Density-matrix conditions for a 12-site piece of the triangular lattice in the Hubbard model

The sites, with one orbital each, lie on a triangular grid:

 1   2   3
   4   5   6   7
     8       9  10  11
                  12

The 19 nearest-neighbour bonds are 1–2–3, 4–5–6–7, 9–10–11–12, 1–4, 2–4, 2–5, 3–5, 3–6, 4–8, 5–8, 6–9, 7–9, 7–10 and 10–12. The Hamiltonian is H = −t Σ hᵢⱼ + U Σ nᵢ↑nᵢ↓, where hᵢⱼ = Σσ (c†ᵢσ cⱼσ + h.c.) hops along a bond. Here t = 1 and U = 4, so energies are in units of t.

We bound E₀, the lowest energy of this finite lattice model with 10 electrons and any spin, by minimizing ⟨H⟩ under conditions that every two-electron density matrix obeys. The dual solutions are verified in interval arithmetic.

Bounds are rounded outwards (lower ones down, upper ones up). Gaps, gains and their percentages come from the printed numbers.

The one-electron levels are −3.546, −2.773, −1.647, −0.786, −0.618, 0.721, 1 (twice), 1.252, 1.590, 1.618 and 2.189, so 10 free electrons close a shell below a gap of 1.339. The best determinant found, which breaks spin symmetry with |n↑ − n↓| up to 0.73, gives E₀ ≤ −10.606 and a Lanczos vector of spin 0 over 627,264 determinants gives E₀ ≤ −12.587, a correlation energy of 1.981.

Averaged over spin rotations and the four permutations of the sites that preserve H, the one- and two-electron density matrices have 2967 distinct entries, which fix ⟨H⟩ and are tied by ⟨Σnᵢ⟩ = 10 and ⟨c†c(Σnᵢ − 10)⟩ = 0. Condition D asks for ⟨A†A⟩ ≥ 0 for every combination A of products cc, which gives blocks of 78 singlet and 66 triplet pairs. Alone, it lets all 45 electron pairs take the ground state of two electrons with the one-body terms divided by 9. That energy is at least −0.7173 for a singlet and −0.7021 for a triplet, so E₀ ≥ 45×(−0.7173) = −32.2785. This puts 8.28 electrons in one orbital.

Q does the same for c†c†, and G for c†c less a constant, with 144 charge and 144 spin operators. T1 and T2 ask for ⟨A†A + AA†⟩ ≥ 0 with A made of ccc or of c†cc, in which three-electron terms cancel. Here their terms lie on at most two sites or on one of the 31 connected triples. Symmetry splits the blocks further.

conditions | largest block | seconds | E₀ ≥ | gap/correlation energy
DQ | 57 | 8.7 | −15.863 | 165%
DG | 102 | 14 | −13.359 | 39%
DQG | 102 | 16 | −13.222 | 32%
DQG + T1 | 139 | 19 | −13.020 | 22%
DQG + T2 terms within a bond | 102 | 14 | −13.207 | 31%
DQG + T2 terms on any two sites | 286 | 17 | −13.019 | 22%
DQG + T1 + T2 | 427 | 44 | −12.809 | 11%

The optima found violate the missing conditions by these lowest eigenvalues, for A with a unit vector of coefficients over distinct products of spin orbitals.

optimum | Q (singlet, triplet) | G (charge, spin) | T1 (spin ½, 3/2) | T2 (spin ½, 3/2)
D | −3.9, −3.9 | −13, −33 | −3.2, −2.6 | −18, −18
DQ | imposed | −0.39, −0.51 | −0.11, −0.044 | −0.53, −0.49
DG | −0.059, −0.00031 | imposed | −0.038, −0.017 | −0.053, −0.034
DQG | imposed | imposed | −0.034, −0.014 | −0.047, −0.032
DQG + T1 | imposed | imposed | imposed | −0.024, −0.020

A most violated T2 operator at the DQG optimum has 1%, 71% and 28% of its weight on one, two and three sites. Of the 0.413 that T1 and T2 gain together, T1 alone brings 49% and T2 within bonds 4%. Taking one block out of DQG lowers its unrounded bound by 0.500 for G's spin block, 0.316 for D's singlets, 0.136 for Q's singlets, 0.073 for G's charge block and 0.014 for D's triplets, and by under 0.001 for Q's triplets. Some of the uncertified optimal moments compare with the symmetry-averaged trial state's as follows.

moment | DQ | DQG | all five | trial state
⟨n₁⟩ | 0.886 | 0.903 | 0.915 | 0.924
⟨n₂⟩ | 0.862 | 0.855 | 0.874 | 0.890
⟨n₃⟩ | 0.880 | 0.885 | 0.888 | 0.892
⟨n₄⟩ | 0.864 | 0.850 | 0.845 | 0.850
⟨n₅⟩ | 0.846 | 0.829 | 0.823 | 0.822
⟨n₁↑n₁↓⟩ | 0.031 | 0.061 | 0.073 | 0.084
⟨n₂↑n₂↓⟩ | 0.026 | 0.062 | 0.082 | 0.096
⟨n₃↑n₃↓⟩ | 0.032 | 0.073 | 0.087 | 0.102
⟨n₄↑n₄↓⟩ | 0.027 | 0.069 | 0.087 | 0.100
⟨n₅↑n₅↓⟩ | 0.024 | 0.067 | 0.087 | 0.101
⟨h₁₂⟩ | 1.272 | 1.073 | 1.139 | 1.236
⟨h₁₄⟩ | 0.845 | 0.817 | 0.767 | 0.720
⟨h₂₃⟩ | 0.787 | 0.770 | 0.789 | 0.765
⟨h₂₄⟩ | 0.648 | 0.664 | 0.635 | 0.606
⟨h₂₅⟩ | 0.331 | 0.439 | 0.377 | 0.309
⟨S₁·S₂⟩ | −0.686 | −0.303 | −0.334 | −0.381
⟨S₁·S₄⟩ | −0.290 | −0.154 | −0.119 | −0.084
⟨S₂·S₃⟩ | −0.265 | −0.138 | −0.141 | −0.121
⟨S₂·S₄⟩ | −0.159 | −0.070 | −0.055 | −0.035
natural occupation 4 | 1.895 | 1.753 | 1.747 | 1.804
natural occupation 5 | 1.741 | 1.587 | 1.668 | 1.767
natural occupation 6 | 0.105 | 0.239 | 0.239 | 0.192
natural occupation 7 | 0.092 | 0.184 | 0.176 | 0.148

As the electron number N varies, the first three rungs give these lower bounds.

N | best determinant | trial spin | E₀ ≤ | DQ | DG | DQG | last gap/correlation energy
6 | −12.739 | 0 | −13.676 | −14.808 | −13.828 | −13.786 | 12%
7 | −12.872 | 1/2 | −13.874 | −15.493 | −14.221 | −14.160 | 29%
8 | −12.746 | 1 | −13.970 | −15.999 | −14.415 | −14.333 | 30%
9 | −11.940 | 1/2 | −13.590 | −16.220 | −14.193 | −14.084 | 30%
10 | −10.606 | 0 | −12.587 | −15.863 | −13.359 | −13.222 | 32%
11 | −8.678 | 1/2 | −10.505 | −14.445 | −11.716 | −11.563 | 58%
12 | −6.609 | 0 | −8.311 | −12.134 | −9.551 | −9.288 | 57%